A nuclear rotor with two frozen quasiparticles at spin 31: bounds from sums of squares

A rigid core with rotational constants a_k = 3, 6, 1 carries a fixed angular momentum j = (9/2, 0, 11/2). Its energy is Σ a_k (S_k − j_k)², less the constant 91. On the 63 states of S = 31, with [S_x, S_y] = iS_z,
H = 3 S_x² + 6 S_y² + S_z² − 27 S_x − 11 S_z.
Bound the lowest eigenvalue E.

Bounds are rounded outwards (lower ones down, upper ones up). Gaps and percentages come from the printed numbers, unless stated otherwise.

A coherent state along the unit vector n has ⟨S_x²⟩ = 945.5 n_x² + 15.5, so ⟨H⟩ = 2836.5 n_x² + 5673 n_y² + 945.5 n_z² − 837 n_x − 341 n_z + 155. At n = (0.2, 0, √0.96), E ≤ 674.7. At the unrounded minimum the curvatures of ⟨H⟩/S are 128.2 and 316.2, so harmonic fluctuations would lower its 674.62 by (√316.2 − √128.2)²/4, to 664.19 (uncertified). With m the projection on the unrounded best n, the states m = 30 and 29 lie 222 and 438 above m = 31, and |⟨31|H|29⟩| ≈ 67.0. Mixing m ≥ 29 gives E ≤ 664.59, m ≥ 27 gives E ≤ 663.89 and m ≥ 23 gives E ≤ 663.84.

Berezin–Lieb. H is an integral over coherent-state projectors, which resolve the identity, of a function found by S_x → 32 n_x and S_x² → 32·32.5 n_x² − 16. So E is at least that function's minimum on the sphere. The function is 3120 n_x² + 6240 n_y² + 1040 n_z² − 864 n_x − 352 n_z − 160. Adding −863.2 (n² − 1) and completing squares, E ≥ −160 + 863.2 − 432²/2256.8 − 176²/176.8 ≥ 445.3.

Real squares. Adding −0.82 times the Casimir S_x² + S_y² + S_z² = 992 gives H − 813.44 = 2.18 S_x² + 5.18 S_y² + 0.18 S_z² − 27 S_x − 11 S_z. Completing each square, E ≥ 813.44 − 13.5²/2.18 − 5.5²/0.18 ≥ 561.7. Equality would need the sharp values S_x ≈ 6.19, S_y = 0 and S_z ≈ 30.6, against ΔS_x ΔS_y ≥ |⟨S_z⟩|/2 ≈ 15.3.

Complex squares are positive too, and bring in the commutators:
A = 2.127 S_x + 3.298 iS_y − 13.4795, A†A = 4.524129 S_x² + 10.876804 S_y² − 57.341793 S_x − 7.014846 S_z + 181.69692025,
B = 0.127 S_z − 0.041 iS_y − 3.851, B†B = 0.001681 S_y² + 0.016129 S_z² − 0.005207 S_x − 0.978154 S_z + 14.830201.
With −0.873 times the Casimir,
H − 866.016 = 2.127 S_x² + 5.127 S_y² + 0.127 S_z² − 27 S_x − 11 S_z = A†A/2.127 + B†B/0.127 + r S_y² − 13.4795²/2.127 − 3.851²/0.127,
where r = 5.127 − 3.298²/2.127 − 0.041²/0.127 ≈ 8.1×10⁻⁵ > 0. So E ≥ 866.016 − 13.4795²/2.127 − 3.851²/0.127 ≥ 663.818.

Diagonalization gives E ≤ 663.8350, which is about 10.8 below the best coherent state's 674.62. Gaps are shares of that 10.8. The harmonic estimate is too high by 3.3%. The best sums of squares of polynomials of degree d in the spin give these bounds, beside the (uncertified) moments of their dual solutions. Each row has its own certificate, which isn't printed, so d = 1 can beat the rounded squares above.
d | operators | E ≥ | gap | ⟨S_x²⟩ | ⟨S_y²⟩ | ⟨S_z²⟩ | ⟨S_x⟩ | ⟨S_z⟩ | time
1 | 4 | 663.8196 | 0.14% | 63.64 | 9.77 | 918.59 | 6.34 | 30.29 | 40 ms
2 | 9 | 663.8349 | 0.00093% | 63.62 | 9.77 | 918.61 | 6.34 | 30.29 | 60 ms
exact | – | 663.8349 | – | 63.62 | 9.77 | 918.61 | 6.34 | 30.29 | –

For other spins, with the linear terms multiplied by S/31, the energy, that scale and each method's gap are below. The row S = 31 uses the figures above, and the others unrounded ones.
S | E ≤ | scale | Berezin–Lieb | real squares | d = 1 | d = 2
15/2 | 62.1 | 2.78 | 1992% | 880% | 130% | 0.36%
31/2 | 197.8 | 5.49 | 2020% | 927% | 0.18% | ≤0.01%
31 | 663.9 | 10.8 | 2023% | 946% | 0.14% | 0.00093%
62 | 2400.7 | 21.4 | 2030% | 956% | 0.084% | ≤0.01%